A one-dimensional cluster A₃BC with contact forces

The real line holds three bosons A of mass 1, one particle B of mass 9 and one particle C of mass 1. H = Σpᵢ²/2mᵢ + Σgᵢⱼδ(xᵢ − xⱼ) over ten pairs (ħ = 1), where g(AA) = −1, g(AB) = −2, g(AC) = −2 and g(BC) = −4. Is A₃BC stable, and where is the bottom E of its spectrum?

Decimal bounds, including those on the margin of stability, are rounded outwards (lower ones down, upper ones up). Percentages come from the printed bounds.

A pair of reduced mass μ has the cusp exp(−κ|x|), with κ = −μg: κ(AA) = 1 × 1/2 = 1/2, κ(AB) = 2 × 9/10 = 9/5, κ(AC) = 2 × 1/2 = 1 and κ(BC) = 4 × 9/10 = 18/5. So A₂ is bound at −½ × 1/2 × 1 = −1/4, AB is bound at −½ × 9/5 × 2 = −9/5, AC is bound at −½ × 1 × 2 = −1 and BC is bound at −½ × 18/5 × 4 = −36/5.

Hall–Post: the internal kinetic energy is the sum of the pairs' relative ones with weights (mᵢ + mⱼ)/13, and each weight divides that pair's energy. That gives E ≥ −3 × (1/4)/(2/13) − 3 × (9/5)/(10/13) − 3 × 1/(2/13) − (36/5)/(10/13) = −8151/200 = −40.7550.

Barta: E is at least the least Hψ/ψ of any positive ψ. The product ψ of the ten cusps cancels every δ, and decays in each gap at the rate a = Σκ of the pairs spanning it. With vᵢ = −∂ᵢ ln ψ/mᵢ, the ten orderings up to reflection have
ordering | a | v | Hψ/ψ = −Σ½mv² | probability
AAABC | 19/5, 33/5, 42/5, 33/5 | −19/5, −14/5, −9/5, 1/5, 33/5 | −868/25 | 0.1051
AAACB | 19/5, 33/5, 42/5, 9 | −19/5, −14/5, −9/5, −3/5, 1 | −436/25 | 0.0770
AABAC | 19/5, 33/5, 42/5, 33/5 | −19/5, −14/5, −1/5, 9/5, 33/5 | −868/25 | 0.1051
AABCA | 19/5, 33/5, 42/5, 19/5 | −19/5, −14/5, −1/5, 23/5, 19/5 | −728/25 | 0.1825
AACAB | 19/5, 33/5, 46/5, 9 | −19/5, −14/5, −13/5, 1/5, 1 | −476/25 | 0.0703
AACBA | 19/5, 33/5, 46/5, 19/5 | −19/5, −14/5, −13/5, 3/5, 19/5 | −584/25 | 0.1666
ABAAC | 19/5, 46/5, 42/5, 33/5 | −19/5, −3/5, 4/5, 9/5, 33/5 | −814/25 | 0.0754
ABACA | 19/5, 46/5, 42/5, 19/5 | −19/5, −3/5, 4/5, 23/5, 19/5 | −674/25 | 0.1309
ACAAB | 19/5, 42/5, 46/5, 9 | −19/5, −23/5, −4/5, 1/5, 1 | −566/25 | 0.0553
BAAAC | 9, 46/5, 42/5, 33/5 | −1, −1/5, 4/5, 9/5, 33/5 | −706/25 | 0.0318
The least value, in AAABC and AABAC, proves E ≥ −868/25 = −34.7200. The probabilities go as 1/Πa, and averaging with their unrounded values gives E ≤ −27.3183.

The v need not be a gradient. Squaring ∂ᵢ + mᵢvᵢ proves E ≥ −max Σ½mv² whenever the separation speeds of two neighbours, before and after their exchange, add up to at least −2g: 2 for AA, 4 for AB, 4 for AC and 8 for BC. The optimum rounds to this, with v reversed and negated in mirror images.
ordering | v | Σ½mv²
AAABC | −3.81, −2.81, −1.81, 0.34, 5.37 | 27.7828
AAACB | −4.43, −3.43, −2.43, −1.65, 1.32 | 27.8494
AABAC | −3.58, −2.58, −0.15, 1.7, 5.75 | 27.8139
AABCA | −3.74, −2.74, −0.2, 4.14, 4.09 | 27.86145
AACAB | −4.51, −3.51, −3.1, 0.12, 1.22 | 27.8401
AACBA | −4.26, −3.26, −2.91, 0.75, 3.65 | 27.81415
ABAAC | −3.35, −0.62, 0.95, 1.95, 6.02 | 27.81375
ABACA | −3.48, −0.68, 0.78, 4.43, 4.36 | 27.75745
ACAAB | −4.59, −4.64, −1.05, −0.05, 1.15 | 27.8026
BAAAC | −1.09, 0.18, 1.18, 2.18, 6.23 | 27.8415
In AABCA, for instance, AA has 2 × 1 = 2, AB has 2.54 + 1.46 = 4 with ABACA, BC has 4.34 + 3.66 = 8 with AACBA and CA has −0.05 + 4.05 = 4 with AABAC. Hence E ≥ −27.86145.

For an upper bound, let the rate in a gap depend freely on the two groups that it separates: a = 3.9 for A–A₂BC, 10 for B–A₃C, 6 for C–A₃B, 6.8 for A₂–ABC, 9.6 for AB–A₂C, 8.3 for AC–A₂B and 8.7 for BC–A₃.
ordering | probability | v | Σ½mv² | contacts Σga
AAABC | 0.1134 | −3.9, −2.9, −1.9, 0.3, 6 | 32.02 | −3.9 − 6.8 − 17.4 − 24 = −52.1
AAACB | 0.0680 | −3.9, −2.9, −1.9, −1.3, 10/9 | 20.02 | −3.9 − 6.8 − 17.4 − 40 = −68.1
AABAC | 0.1189 | −3.9, −2.9, −1/6, 2.3, 6 | 32.58 | −3.9 − 13.6 − 16.6 − 12 = −46.1
AABCA | 0.1829 | −3.9, −2.9, −1/6, 4.4, 3.9 | 29.22 | −3.9 − 13.6 − 33.2 − 7.8 = −58.5
AACAB | 0.0617 | −3.9, −2.9, −2.8, −0.4, 10/9 | 21.37 | −3.9 − 13.6 − 19.2 − 20 = −56.7
AACBA | 0.1581 | −3.9, −2.9, −2.8, 19/30, 3.9 | 25.14 | −3.9 − 13.6 − 38.4 − 7.8 = −63.7
ABAAC | 0.0842 | −3.9, −19/30, 1.3, 2.3, 6 | 30.90 | −7.8 − 19.2 − 8.3 − 12 = −47.3
ABACA | 0.1295 | −3.9, −19/30, 1.3, 4.4, 3.9 | 27.54 | −7.8 − 19.2 − 16.6 − 7.8 = −51.4
ACAAB | 0.0505 | −3.9, −4.4, −1.3, −0.4, 10/9 | 23.77 | −7.8 − 16.6 − 9.6 − 20 = −54
BAAAC | 0.0328 | −10/9, 0.4, 1.3, 2.3, 6 | 27.13 | −20 − 9.6 − 8.3 − 12 = −49.9
The unrounded entries give E ≤ −27.5315, and sums of 3, 8 and 24 such functions, with identical particles told apart and then symmetrized, give −27.5874, −27.6266 and −27.6460 (3.5 s).

Against E ≤ −27.6460, relative gaps are 47% for Hall–Post, 26% for Barta and 0.61% for the unrounded v, whose bound is −27.8156 (30 ms). Uncertified, the optimum's multipliers (and the trial state) give probability 0.191 (0.188) to AABCA, 0.151 (0.157) to AACBA and 0.129 (0.130) to ABACA, the trial state's three likeliest orderings, while ⟨δ⟩ is 1.92 (1.91) for AA, 2.93 (2.95) for AB, 2.42 (2.36) for AC and 4.44 (4.39) for BC.

The same bound on the fragments gives thresholds of at least −19.0739 for A + A₂BC, at least −12.5359 for A₂ + ABC, at least −8.9482 for C + A₃B, −41/5 for BC + A₃, at least −5.8600 for B + A₃C, at least −5.6999 for AC + A₂B and at least −4.6728 for AB + A₂C. So A₃BC is stable, by at least 8.5721, or about 31% of |E|.